Stretching zero-point energy of propargyl azide

Consider the 8 bonds of propargyl azide (SMILES C#CCN=[N+]=[N-]), with the dihedral C–C–N–N near 180°, leaving out all other motion: 1 is C–C (1.461 Å, a = 1.77 Å⁻¹); 2 is C–C (1.209 Å, a = 1.88 Å⁻¹); 3 is C–N (1.475 Å, a = 2.03 Å⁻¹); 4 is N–N (1.227 Å, a = 2.61 Å⁻¹); 5 is N–N (1.138 Å, a = 2.45 Å⁻¹); 6 and 7 are C–H (1.107 Å, a = 1.99 Å⁻¹); 8 is C–H (1.074 Å, a = 1.87 Å⁻¹). With Δrᵢ a bond's extension and aᵢ its Morse parameter, let xᵢ = aᵢΔrᵢ ∈ ℝ, pᵢ = −i∂/∂xᵢ and yᵢ = 1 − exp(−xᵢ). Wilson's kinetic matrix and B3LYP/def2-SVP force constants, rounded and without couplings under 0.4%, give symmetric matrices g and f. In cm⁻¹, H = p·gp + y·fy, with

p·gp = 8.8p₁² + 9.93p₂² + 10.8p₃² + 16.4p₄² + 14.5p₅² + 71.8(p₆² + p₇²) + 63.4p₈² − 9.3p₁p₂ − 3.6p₁p₃ − 3.3(p₁p₆ + p₁p₇) − 9.9p₂p₈ − 5.7p₃p₄ − 4(p₃p₆ + p₃p₇) − 15p₄p₅ − 3.2p₆p₇,
y·fy = 45200y₁² + 124000y₂² + 27900y₃² + 43200y₄² + 81300y₅² + 31800(y₆² + y₇²) + 46200y₈² + 1400y₁y₂ + 5900y₁y₃ + 950y₁y₄ + 2000(y₁y₆ + y₁y₇) − 1300y₂y₈ + 1600y₃y₄ − 1800y₃y₅ + 2400(y₃y₆ + y₃y₇) + 9200y₄y₅ + 710y₆y₇.

Bound its lowest eigenvalue E. All claims are about this model, not about experiment.

Bounds, including any figure marked "at least", are rounded outwards (lower ones down, upper ones up); within lower bounds, ε and d·η/2 are rounded up, and the bonds' energies down. The percentages below come from the printed numbers.

Uncoupled, each bond would be a Morse oscillator with energy √(gᵢᵢfᵢᵢ) − gᵢᵢ/4, in all 628.482 + 1107.166 + 546.226 + 837.613 + 1082.124 + 2·1493.089 + 1695.606 = 8883.395. Since |2gᵢⱼpᵢpⱼ| ≤ ε(gᵢᵢpᵢ² + gⱼⱼpⱼ²) for ε = |gᵢⱼ|/√(gᵢᵢgⱼⱼ), and likewise for f, paying for the cross terms leaves the shares (0.185, 0.304, 0.456, 0.298, 0.513, 0.839, 0.839, 0.802) of the gᵢᵢ and (0.841, 0.981, 0.791, 0.887, 0.903, 0.92, 0.92, 0.991) of the fᵢᵢ. So E ≥ 248.36 + 605.22 + 328.44 + 431.52 + 737.11 + 2·1312.48 + 1513.06 = 6488.67, and with one quantum in bond 1 the next level is at least 6982.95.

Completing a square with any vector field F(x) gives p·gp ≥ div F − F·g⁻¹F. Take F = N(y − η) for a matrix N with diagonal d, so that div F = Σdᵢ(1 − yᵢ), and put η = f⁻¹d/2. What remains is a quadratic form, and

E ≥ tr N − d·η/2 whenever f − Nᵀg⁻¹N ⪰ 0.

For N = diag(301.9, 644.3, 354.6, 516.8, 797.7, 1425.4, 1425.4, 1529.5) that matrix has the pivots 30300, 57100, 14400, 19400, 10100, 2550, 1970, 0.840, and E ≥ 6995.6 − 49.13. The choice N = √(gf) makes the matrix vanish. Its trace is half the sum of the harmonic frequencies 934.6, 1088.3, 1419.1, 2253.5, 2321.3, 2999.0, 3038.5, 3475.9, which before their rounding is at least 8765.11. It has d = (584.55, 1081.05, 532.05, 791.59, 1050.32, 1509.54, 1509.54, 1706.47) and η = (0.00483, 0.00443, 0.00700, 0.00833, 0.00607, 0.0231, 0.0231, 0.0185), whose unrounded values give d·η/2 ≤ 62.78.

From above, take the product of exp(−bᵢ(1 − mᵢ)xᵢ + bᵢyᵢ), with b = (71.67, 111.7, 50.83, 51.32, 74.88, 21.05, 21.05, 26.99) and means ⟨y⟩ = m = (0.00532, 0.00454, 0.00724, 0.00888, 0.00625, 0.0231, 0.0231, 0.0186). Its energy is 4410.96 (kinetic) + 4411.02 (variances) + 64.20 (m·fm). Ritz's method multiplies it by polynomials in y. Each distance below is to the best opposite bound, 8702.33 or 8703.01, relative to the anharmonic correction 62.78.

method | bound | distance | time
N diagonal | ≥ 6946.47 | 2800% | 30 ms
N on bonds that meet (28 entries) | ≥ 8628.9 | 118% | 100 ms
N full (64 entries) | ≥ 8702.33 | 1.1% | 40 ms
degree 0 (1 function) | ≤ 8886.2 | 293% | 50 ms
degree 2 (45 functions) | ≤ 8718.8 | 26% | 60 ms
degree 4 (495 functions) | ≤ 8704.3 | 3.1% | 100 ms
degree 6 (3003 functions) | ≤ 8703.01 | 1.1% | 300 ms

Temple's inequality cannot start, since 6982.95 is 1720 below the trial energy. So 8702.33 ≤ E ≤ 8703.01 for propargyl azide, and the uncoupled value is too high by at least 180.

Forcing some entries of N to zero, and maximizing its trace again, shows what the 5 kinds of pair with the largest |NᵢⱼNⱼᵢ| are worth; the loss is the fall in the lower bound. Couplings are relative to the geometric mean of the diagonal, and the correlation of the y's is the Ritz state's.

pairs | bonds | in g | in f | correlation | loss
(1,2) | C–C, C–C | −0.497 | 0.009 | −0.265 | 430
(4,5) | N–N, N–N | −0.486 | 0.078 | −0.293 | 400
(2,8) | C–C, C–H | −0.197 | −0.009 | −0.095 | 260
(3,4) | C–N, N–N | −0.214 | 0.023 | −0.126 | 110
(1,3) | C–C, C–N | −0.185 | 0.083 | −0.143 | 56

For other masses, recalculate the full N, and the Ritz value at degree 6 with b and m adapted to the new g. A deuteron on bond 6 makes g₆₆ = 38.71 and 8306.19 ≤ E ≤ 8306.89. A deuteron on bond 8 makes g₈₈ = 34.18 and 8244.95 ≤ E ≤ 8245.68. In this model deuterium therefore prefers bond 8 (C–H), by at least 60 cm⁻¹.

Gaps and ratios use the printed bounds unless stated. Intermediate decimals and uncertified values are each rounded from full precision. The final lower bound is that of the full N, kept to eight decimals.